Two-sided bounds on the ionization energies of HSiBr

HSiBr lies in the yz plane, with z pointing from Si to Br and H on the +y side. It has Si–H = 1.54 Å, Si–Br = 2.27 Å and ∠HSiBr = 95°. Ĥ is the Coulomb Hamiltonian of 8 electrons (42 more are frozen) in 7 orbitals: 17a′² 6a″² 18a′² 19a′² of Hartree–Fock (RHF) in cc-pVDZ, and the span of their 3 most occupied MP2 natural virtuals. Its rounded integrals define a finite-basis problem, not the continuum one. Energies are in eV, with totals counted from E(RHF) = −2861.893 Eh. The Fock levels are 17a′ −13.22 (52% on Br), 6a″ −11.70, 18a′ −11.70, 19a′ −9.41 (60% on Si), 7a″ 5.31, 20a′ 7.68 and 21a′ 12.96. Percentages are uncertified weights of orbitals on atoms and, below, of vectors in excitations i → a of the RHF determinant (only the largest are listed).

ψ is the lowest of 260 ¹A′ states (in Cs). Bound the vertical ionization energies I₁ ≤ I₂ ≤ …, counted within each symmetry, to ²A′ and ²A″ states of HSiBr⁺ in the same orbitals, with trial spaces of up to n + 1 holes and n particles (1h, 2h1p, …) and sharp floors under higher levels. Bounds are rounded outwards. Widths are taken from the printed bounds; other table entries, intermediate steps and diagnostics use unrounded values.

As exceptions, the intervals for I + ε and comparisons between bounds come from the printed numbers. In the tables, the Ritz value θ₁ is an upper bound, and so is rounded up.

A converged Temple bound fixes ψ's energy at −0.8222. Counted from there, Ritz values θ_j are upper bounds on I_j. Let W be the Gram matrix of their residuals, with W₁₁ = σ₁². Let β_m be level m + 1, rounded down after an untimed diagonalization and proved by a Cholesky factorization, so that I_(m+1) ≥ β_m. If θ_m < β_m, the eigenvalues of the m×m matrix θ_j δ_jk − W_jk/√((β_m − θ_j)(β_m − θ_k)) are lower bounds on I₁ to I_m (Lehmann; Temple for m = 1).

²A′ has 404 states, beginning with 95% 19a′ hole, 92% 18a′ hole, 92% 17a′ hole and 83% 6a″ 19a′ → 7a″, and β₁ = 11.43, β₂ = 13.16 and β₃ = 17.47. The bare 19a′ hole has θ = 9.414 + 0.822, and 28% of its variance is from 2h1p terms; its largest part is 12% 17a′ 6a″ 19a′ → 7a″ 20a′. At 3h2p, θ₁ = 9.164, θ₂ = 11.479, W₁₁ = 1.679, W₂₂ = 2.225 and |W₁₂| = 0.3285. Temple gives I₁ ≥ 9.164 − 1.679/(11.43 − 9.164) ≈ 8.42. For m = 2 the diagonal is 9.164 − 1.679/3.996 = 8.74 and 11.479 − 2.225/1.681 = 10.16, and the coupling 0.3285/√(3.996×1.681) = 0.127, so I₁ ≥ 8.73 and I₂ ≥ 10.16.
space | size | ms | θ₁ | σ₁ | I₁ ≥ (m = 1) | I₁ ≥ (m = 2) | I₁ ≥ (m = 3) | I₂ without β₁ | I₃ without β₂
1h | 3 | 0.9 | 10.24 | 5.59 | −15.96 | −30.42 | 5.62 | [5.86, 12.52] | [8.76, 14.05]
2h1p | 29 | 0.9 | 9.78 | 4.58 | −2.88 | −1.16 | 6.85 | [9.19, 11.96] | [9.70, 13.70]
3h2p | 127 | 2 | 9.17 | 1.30 | 8.42 | 8.73 | 8.96 | [11.10, 11.48] | [12.88, 13.20]
4h3p | 277 | 5 | 9.144 | 0.864 | 8.817 | 8.955 | 9.053 | [11.388, 11.438] | [13.094, 13.175]
5h4p | 375 | 9 | 9.1319 | 0.103 | 9.1272 | 9.1292 | 9.1306 | [11.4296, 11.4323] | [13.1660, 13.1687]
6h5p | 401 | 11 | 9.1319 | 0.0629 | 9.1300 | 9.1308 | 9.1313 | [11.4318, 11.4321] | [13.1682, 13.1686]
At 1h, m = 3 is 5.7 times as tight as Temple.

²A″ has 380 states, beginning with 95% 6a″ hole, 66% 19a′² → 7a″, 72% 18a′ 19a′ → 7a″ and 48% 6a″ 19a′ → 20a′, and β₁ = 16.35, β₂ = 18.36 and β₃ = 18.99. The bare 6a″ hole has θ = 11.698 + 0.822, and 29% of its variance is from 2h1p terms; its largest part is 12% 17a′ 6a″ 18a′ → 20a′ 21a′. At 2h1p, Temple gives I₁ ≥ 11.963 − 4.109²/(16.35 − 11.963) ≈ 8.11.
space | size | ms | θ₁ | σ₁ | I₁ ≥ (m = 1) | I₁ ≥ (m = 2) | I₁ ≥ (m = 3)
1h | 1 | 0.6 | 12.53 | 5.37 | 4.97 | – | –
2h1p | 23 | 0.8 | 11.97 | 4.11 | 8.11 | 6.48 | −108
3h2p | 117 | 2 | 11.46 | 1.38 | 11.06 | 10.32 | −16.36
4h3p | 263 | 5 | 11.425 | 0.549 | 11.363 | 11.380 | 11.383
5h4p | 357 | 11 | 11.4190 | 0.126 | 11.4157 | 11.4166 | 11.4168
6h5p | 379 | 13 | 11.4188 | 0.0285 | 11.4186 | 11.4186 | 11.4186
At 5h4p, m = 3 is 1.5 times as tight as Temple. At 3h2p, m = 3 is 70 times looser than Temple.

The best bounds, including those from β, compare with Koopmans' theorem (ε is the Fock level, as rounded) as follows, for the distinct tabulated levels enclosed to within 2 eV:
state | largest part | I | width/I | Koopmans' −ε | I + ε
1 ²A′ | 95% 19a′ hole | [9.1313, 9.1319] | 0.0066% | 9.41 | [−0.2787, −0.2781]
1 ²A″ | 95% 6a″ hole | [11.4186, 11.4188] | 0.0018% | 11.70 | [−0.2814, −0.2812]
2 ²A′ | 92% 18a′ hole | [11.4318, 11.4321] | 0.0026% | 11.70 | [−0.2682, −0.2679]
3 ²A′ | 92% 17a′ hole | [13.1682, 13.1686] | 0.0030% | 13.22 | [−0.0518, −0.0514]